The binding threshold of a sum of exponentials

(a) A particle in three dimensions has H = −∇² + V with V = gP and P = −e^(−2r) + e^(−3r) (ħ²/2m = 1). Enclose the coupling g* > 0 above which it has a negative level.
(b) As in (a), with P = −e^(−2r) + 2e^(−3r).

Bounds are rounded outwards (lower ones down, upper ones up). Gaps and percentages come from the rounded numbers as printed.

(a) A lowest bound state would be nodeless, and so lie among s states. On u = rψ, with u(0) = 0, H acts as −u″ + Vu. Put z = 1 − e^(−r) ∈ (0, 1), so that z′ = 1 − z and P = −z + 2z² − z³. For real W(r), integrating ‖u′ + Wu‖² by parts gives H = A†A + U, with A = d/dr + W and U = V + W′ − W² (it is enough to treat u that vanish near r = 0). As A†A ≥ 0, H ≥ inf U, and a number lies under U if the difference can be written with no negative term. If U ≥ 0 at some g, nothing binds there or at any smaller g.

At g = 5, W = 1 − 1/z has
  W′ = 1/z² − 1/z and W² = 1/z² − 2/z + 1
  zU = 1 − z − 5z² + 10z³ − 5z⁴ = (1 − z)[(z − 2/3)²(5/3 + 5z) + 7/27] ≥ 0
so g* ≥ 5.

At g = 8, W = −1/(2z) − 3/2 + 4z − 2z² has
  W′ = 1/(2z²) − 1/(2z) + 4 − 8z + 4z² and W² = 1/(4z²) + 3/(2z) − 7/4 − 10z + 22z² − 16z³ + 4z⁴
  z²U = 1/4 − 2z + 23z²/4 − 6z³ − 2z⁴ + 8z⁵ − 4z⁶ = (1 − z)(z − 1/2)²(z − 1/2)²(4 + 4z) ≥ 0
so g* ≥ 8.

Take u = (1 + z/2)φ with φ = z e^(−r/4). Averaging over the normalized φ², ⟨zⁿ⁺¹⟩/⟨zⁿ⟩ = 2(n + 3)/(2n + 7), so ⟨1/z²⟩ = 15/8, ⟨1/z⟩ = 5/4, ⟨z⟩ = 6/7, ⟨z²⟩ = 16/21, ⟨z³⟩ = 160/231, ⟨z⁴⟩ = 640/1001 and ⟨z⁵⟩ = 256/429. Then
  kinetic = ⟨1/z² − 1/(2z) − 35/16 + 9z/16 + 81z²/64⟩ = 15/8 − 5/8 − 35/16 + 27/56 + 27/28 = 57/112
  potential/g = ⟨−z + z² + 3z³/4 − z⁴/2 − z⁵/4⟩ = −6/7 + 16/21 + 40/77 − 320/1001 − 64/429 = −134/3003
so it binds once g > (57/112)/(134/3003) = 24453/2144, and g* ≤ 24453/2144 < 11.41.

So 8.00 ≤ g* ≤ 11.41, a gap of 35% of g* itself. Numerically (uncertified) g* ≈ 9.792. On the same scale the lower bounds 5.00 and 8.00 miss it by 49% and 18%, and the upper by 17%.

(b) Put z = 1 − e^(−r) ∈ (0, 1), so that z′ = 1 − z and P = 1 − 4z + 5z² − 2z³.

At g = 11, W = −1/z + 1/2 + z/2 has
  W′ = 1/z² − 1/z + 1/2 − z/2 and W² = 1/z² − 1/z − 3/4 + z/2 + z²/4
  U = 49/4 − 45z + 219z²/4 − 22z³ = (1 − z)[22(z − 131/176)² + 87/1408] ≥ 0
so g* ≥ 11.

At g = 15, W = −1/(4z) − 17/4 + 17z/2 − 4z² has
  W′ = 1/(4z²) − 1/(4z) + 17/2 − 33z/2 + 8z² and W² = 1/(16z²) + 17/(8z) + 221/16 − 281z/4 + 425z²/4 − 68z³ + 16z⁴
  z²U = 3/16 − 19z/8 + 155z²/16 − 25z³/4 − 93z⁴/4 + 38z⁵ − 16z⁶ = (1 − z)[(z − 1/6)²[(z − 5/6)²(8 + 16z) + 2(z − 91/144)² + 263/10368] + 5/486 + 23z/324] ≥ 0
so g* ≥ 15.

Take u = (1 + 3z)φ with φ = z e^(−r/10). Averaging over the normalized φ², ⟨zⁿ⁺¹⟩/⟨zⁿ⟩ = 5(n + 3)/(5n + 16), so ⟨1/z²⟩ = 33/25, ⟨1/z⟩ = 11/10, ⟨z⟩ = 15/16, ⟨z²⟩ = 25/28, ⟨z³⟩ = 625/728, ⟨z⁴⟩ = 9375/11284 and ⟨z⁵⟩ = 15625/19344. Then
  kinetic = ⟨1/z² + 49/(5z) + 1141/100 − 3087z/50 + 3969z²/100⟩ = 33/25 + 539/50 + 1141/100 − 9261/160 + 567/16 = 853/800
  potential/g = ⟨1 + 2z − 10z² − 8z³ + 33z⁴ − 18z⁵⟩ = 1 + 15/8 − 125/14 − 625/91 + 309375/11284 − 46875/3224 = −4/91
so it binds once g > (853/800)/(4/91) = 77623/3200, and g* ≤ 77623/3200 < 24.3.

So 15.0 ≤ g* ≤ 24.3, a gap of 43% of g* itself. Numerically (uncertified) g* ≈ 21.61. On the same scale the lower bounds 11.0 and 15.0 miss it by 49% and 31%, and the upper by 12%.